Sturm sequences for a spin 3 with anisotropy in a tilted field

A spin 3 has H = D(Sᶻ)² + bSᶻ − 2hSˣ. Enclose the two lowest levels E₀ and E₁ for
  (a) D = −1, b = 4, h = 1
  (b) D = 1, b = 2, h = 1
  (c) D = −1, b = 1, h = 3
  (d) D = 2, b = 2, h = 1

Bounds are rounded outwards (lower ones down, upper ones up), and square roots are rounded up. Percentages come from the rounded numbers as printed, and are rounded up.

(a) In the states with Sᶻ = k − 3, for k = 0 to 6, H is tridiagonal, and the squared element from k to k + 1 is cₖ = h²(k + 1)(6 − k). The diagonal is d = (−21, −12, −5, 0, 3, 4, 3), and c = (6, 10, 12, 12, 10, 6). With √c ≤ (2.5, 3.2, 3.5, 3.5, 3.2, 2.5), Gershgorin gives E₀ ≥ −23.5. Gaussian elimination writes H − E as a sum of squares, weighted by the pivots q₀ = d₀ − E and qₖ₊₁ = dₖ₊₁ − E − cₖ/qₖ. By Sylvester's law of inertia, as many are negative as there are levels below E. They are exact fractions, shown rounded:
E | pivots (rounded) | levels below E
−21.7 | 0.70, 1.13, 7.84, 20.17, 24.11, 25.29, 24.46 | 0
−21.6 | 0.60, −0.40, 41.60, 21.31, 24.04, 25.18, 24.36 | 1
−12.8 | −8.20, 1.53, 1.27, 3.36, 12.23, 15.98, 15.42 | 1
−12.7 | −8.30, 1.42, 0.67, −5.16, 18.03, 16.15, 15.33 | 2
So −21.7 < E₀ < −21.6 and −12.8 < E₁ < −12.7. E₁ − E₀ is 8.9 to within 1.2%.

(b) The diagonal is d = (3, 0, −1, 0, 3, 8, 15), and c = (6, 10, 12, 12, 10, 6). With √c ≤ (2.5, 3.2, 3.5, 3.5, 3.2, 2.5), Gershgorin gives E₀ ≥ −7.7.
E | pivots (rounded) | levels below E
−5.8 | 8.80, 5.12, 2.85, 1.58, 1.22, 5.63, 19.73 | 0
−5.7 | 8.70, 5.01, 2.70, 1.26, −0.81, 26.10, 20.47 | 1
−2 | 5.00, 0.80, −11.50, 3.04, 1.06, 0.54, 5.90 | 1
−1.9 | 4.90, 0.68, −13.90, 2.76, 0.56, −8.05, 17.65 | 2
So −5.8 < E₀ < −5.7 and −2 < E₁ < −1.9. E₁ − E₀ is 3.8 to within 2.7%.

(c) The diagonal is d = (−12, −6, −2, 0, 0, −2, −6), and c = (54, 90, 108, 108, 90, 54). With √c ≤ (7.4, 9.5, 10.4, 10.4, 9.5, 7.4), Gershgorin gives E₀ ≥ −22.9.
E | pivots (rounded) | levels below E
−20.7 | 8.70, 8.49, 8.10, 7.37, 6.05, 3.82, 0.58 | 0
−20.6 | 8.60, 8.32, 7.78, 6.73, 4.54, −1.22, 58.89 | 1
−16.6 | 4.60, −1.14, 93.61, 15.45, 9.61, 5.23, 0.28 | 1
−16.5 | 4.50, −1.50, 74.50, 15.05, 9.32, 4.85, −0.64 | 2
So −20.7 < E₀ < −20.6 and −16.6 < E₁ < −16.5. E₁ − E₀ is 4.1 to within 2.5%.

(d) The diagonal is d = (12, 4, 0, 0, 4, 12, 24), and c = (6, 10, 12, 12, 10, 6). With √c ≤ (2.5, 3.2, 3.5, 3.5, 3.2, 2.5), Gershgorin gives E₀ ≥ −7.
E | pivots (rounded) | levels below E
−4.8 | 16.80, 8.44, 3.62, 1.48, 0.70, 2.46, 26.36 | 0
−4.7 | 16.70, 8.34, 3.50, 1.27, −0.73, 30.39, 28.50 | 1
0 | 12.00, 3.50, −2.86, 4.20, 1.14, 3.25, 22.15 | 1
0.1 | 11.90, 3.40, −3.04, 3.84, 0.78, −0.99, 29.97 | 2
So −4.8 < E₀ < −4.7 and 0 < E₁ < 0.1. E₁ − E₀ is 4.8 to within 2.1%.